Moment hierarchy for the spin-1 Heisenberg model on a modulated ruby lattice, J = (0.2, 0.6, 1)

Spins 1 sit on an infinite ruby lattice with a periodic pattern of couplings. Its 2D cell has six sites (A1 to A3, B1 to B3), and B2(0,−1) is B2 shifted by (0,−1) cells. Each cell's twelve bonds form three symmetry classes:
class 1, J₁ = 0.2: A1–A2, A1–A3, A2–A3 (making triangles)
class 2, J₂ = 0.6: B1–B2, B1–B3, B2–B3 (making triangles)
class 3, J₃ = 1: A1–B1, A1–B2(0,−1), A2–B2(−1,0), A2–B3, A3–B1(−1,0), A3–B3(0,−1) (making hexagons)
H = Σ J Sᵢ·Sⱼ counts each bond once, with ħ = 1. Bound the ground-state energy per site, e.

Bounds and proved ranges are rounded outwards (lower ends down, upper ends up), and a tiny safety margin can shift even round values. Gaps and percentages come from the printed numbers.

Let c₁, c₂, c₃ be the means of ⟨S·S⟩ over each class. Then e = 0.1 c₁ + 0.3 c₂ + c₃. Squares give a first bound. Their four-spin terms cancel by S×S = iS, and an unbonded pair is given its extreme S·S.
Let S be A1's spin, and L₁ the sum over A2, A3 and L₃ the sum over B1, B2(0,−1). For U = −3.3 S − 0.33 L₁ − 0.97 L₃ + iS×(0.3 L₁ + L₃) and V = 3.33 + S·(0.3 L₁ + L₃),
  0 ≤ U†·U + V² = 32.8689 + 5.868 S·L₁ + 16.722 S·L₃ + 0.2889 L₁² + 1.8402 L₁·L₃ + 2.9409 L₃².
On average S·L₁ = 2c₁, S·L₃ = 2c₃, L₁² = 4 + 2c₁, L₁·L₃ ≤ 4 and L₃² ≤ 6, so 12.3138 c₁ + 33.444 c₃ ≥ −59.0307.
Let S be B1's spin, and L₂ the sum over B2, B3 and L₃ the sum over A1, A3(1,0). For U = −3.34 S − 0.32 L₂ − 0.99 L₃ + iS×(0.31 L₂ + L₃) and V = 3.34 + S·(0.31 L₂ + L₃),
  0 ≤ U†·U + V² = 33.4668 + 5.9847 S·L₂ + 16.9932 S·L₃ + 0.2946 L₂² + 1.8736 L₂·L₃ + 2.9801 L₃².
On average S·L₂ = 2c₂, S·L₃ = 2c₃, L₂² = 4 + 2c₂, L₂·L₃ ≤ 4 and L₃² ≤ 6, so 12.5586 c₂ + 33.9864 c₃ ≥ −60.0202.
Multiplying by 0.005625 and 0.02389 and adding gives e ≥ −1.76594 + R, with the remainder R = 0.03074 c₁ − 0.00003 c₂ − 0.00006 c₃ (rounded away from zero). Since c₁ ≥ −2, c₂ ≤ 1 and c₃ ≤ 1, R ≥ −0.06157. So e ≥ −1.8276.

Any state bounds e from above. These repeat a unit along the given cell vectors, perhaps with commuting or disjoint gates on top, so that interval arithmetic can evaluate them on the infinite lattice.
optimized unit | repeated by | e ≤
18 unentangled spins | (1,1) (1,−2) | −1.2 + 10⁻⁶
18 spins with 36 commuting gates exp(−iθSᶻSᶻ), one a bond, in local axes | (1,1) (1,−2) | −1.4520
three 6-site clusters | (1,1) (1,−2) | −1.4873
three 6-site clusters joined by six 3-site gates | (1,1) (1,−2) | −1.5172

The matrix ⟨P†Q⟩ over any list of operators is positive semidefinite in every state. A ground state averaged over symmetries keeps its energy, so entries can be equated under translations and 6 point operations, and many vanish or coincide by spin symmetries and time reversal. Optimizing over the remaining entries, or moments, is a semidefinite program, whose dual certificate is verified in interval arithmetic. Lists are centred on A1 and B1, with 1 included, and reach is the sum of an operator's sites' distances from the centre, in bonds. For example, with A1, A2, B1 as sites 0 to 2, the matrix's real part, summed over components, includes
P \ Q | S₀ | S₁ | S₂ | iS₀×S₁ | iS₀×S₂
S₀ | 2 | c₁ | c₃ | −c₁ | −c₃
S₁ | c₁ | 2 | ⟨S₁·S₂⟩ | c₁ | 0
S₂ | c₃ | ⟨S₁·S₂⟩ | 2 | 0 | c₃
iS₀×S₁ | −c₁ | c₁ | 0 | 4 − c₁ − ⟨(S₀·S₁)²⟩ | 2⟨S₁·S₂⟩ − Re⟨(S₀·S₁)(S₀·S₂)⟩
iS₀×S₂ | −c₃ | 0 | c₃ | 2⟨S₁·S₂⟩ − Re⟨(S₀·S₁)(S₀·S₂)⟩ | 4 − c₃ − ⟨(S₀·S₂)²⟩

rung | operators added (how many at each centre) | moments | e ≥ | relative gap to −1.5172 | uncertified c₁, c₂, c₃ | seconds
1 | Sᵢ to reach 1 (5+5) | 8 | −2.4001 | 58% | −1.00, −1.00, −2.00 | <0.1
2 | Sᵢ to reach 4 (41+41) | 82 | −2.4001 | 58% | −1.00, −1.00, −2.00 | <0.1
3 | Sᵢ·Sⱼ on bonds to reach 4 (18+18) | 144 | −2.4001 | 58% | −1.00, −1.00, −2.00 | <0.1
4 | Sᵢ×Sⱼ on bonds to reach 5 (34+34) | 369 | −1.6092 | 6.1% | −0.47, −0.56, −1.39 | 0.2
5 | rank-2 SᵢSⱼ on bonds to reach 4 (18+18) | 369 | −1.6092 | 6.1% | −0.47, −0.56, −1.39 | 0.3
6 | products of spins two steps apart to reach 3 (57+57) | 1004 | −1.5926 | 5.0% | −0.47, −0.54, −1.38 | 1
7 | three-spin products to reach 2 (24+24) | 1394 | −1.5885 | 4.7% | −0.47, −0.53, −1.38 | 2
8 | Sᵢ to reach 6 (85+85); Sᵢ·Sⱼ on bonds to reach 5 (34+34); rank-2 SᵢSⱼ on bonds to reach 5 (34+34); products of spins two steps apart to reach 4 (126+126); three-spin products to reach 4 (88+88) | 4481 | −1.5784 | 4.0% | −0.45, −0.52, −1.38 | 29
Rank 2 is the symmetric traceless part of the tensor product, and pairs two steps apart get all three products. Three-spin products live on connected triples, as Sᵢ(Sⱼ·Sₖ) and Sᵢ·(Sⱼ×Sₖ). The levels of a two-arm star require 2c₃ ≥ −3, but rungs 1, 2 and 3 have −4.00, −4.00 and −4.00. Rung 4 has −2.78.

Starting from rung 7's −1.5885, each group of operators is either dropped or extended by one shell, and the extensions' gains were used to choose rung 8:
operators | e ≥ if dropped | next reach (how many) | moments | e ≥ if extended
Sᵢ | −1.6472 | 5 (61+61) | 1757 | −1.5864
Sᵢ·Sⱼ on bonds | −1.6031 | 5 (34+34) | 1559 | −1.5880
Sᵢ×Sⱼ on bonds | −1.6528 | 6 (38+38) | 1482 | −1.5885
rank-2 SᵢSⱼ on bonds | −1.5885 | 5 (34+34) | 1559 | −1.5885
products of spins two steps apart | −1.5981 | 4 (126+126) | 2283 | −1.5862
three-spin products | −1.5926 | 3 (64+64) | 2028 | −1.5847
Dropping Sᵢ×Sⱼ on bonds costs most, 0.0643 or 90% of that rung's gap. Of the extensions that were run, that of three-spin products gains most, 0.0038 or 5.3% of that rung's gap.

Rung 8 raises the −1.8276 worked out above to −1.5784, with a separate certificate that isn't printed. So −1.5784 ≤ e ≤ −1.5172, which is 0.3172 to 0.3784 below the unentangled state's −1.2. Diagonalizing 12 sites with periods (1,0) (1,−2) gives an uncertified −1.5060, which the upper bound rules out for the infinite lattice. Minimizing and maximizing a mean under rung 7 and e ≤ −1.5172 bounds it too.
symmetry-averaged mean | rung 8, uncertified | best trial state | proved range
c₁ | −0.453 | −0.381 | −0.710 to 0.054
c₂ | −0.517 | −0.446 | −0.730 to −0.184
c₃ | −1.378 | −1.345 | −1.439 to −1.233
S·S on A1–B3 (2 steps) | 0.425 | not run | 0.119 to 0.614
S·S on A1–B2 (2 steps) | 0.388 | not run | −0.026 to 0.632
S·S on A1–B3(−1,0) (3 steps) | −0.591 | not run | −1.211 to 0.677
S·S on A1–B3(1,−1) (3 steps) | −0.835 | not run | not run
S·S on A1–B1(1,−1) (4 steps) | 0.360 | not run | not run

At other values of J₁, rung 7 and a state with commuting gates, its repeating unit and angles chosen afresh for each row, give these bounds, beside the rung's uncertified means:
J₁ | e ≥ | e ≤ | relative gap | c₁ | c₂ | c₃ | S·S on A1–B3
−0.4 | −1.5402 | −1.3620 | 13% | 0.23 | −0.45 | −1.36 | 0.10
−0.2 | −1.5287 | −1.3726 | 11% | −0.01 | −0.47 | −1.39 | 0.23
0 | −1.5472 | −1.4098 | 9.7% | −0.35 | −0.50 | −1.40 | 0.39
0.4 | −1.6386 | −1.4983 | 9.4% | −0.53 | −0.56 | −1.37 | 0.46
0.6 | −1.6942 | −1.5481 | 9.4% | −0.58 | −0.58 | −1.35 | 0.48
1 | −1.8160 | −1.6562 | 9.6% | −0.64 | −0.61 | −1.31 | 0.50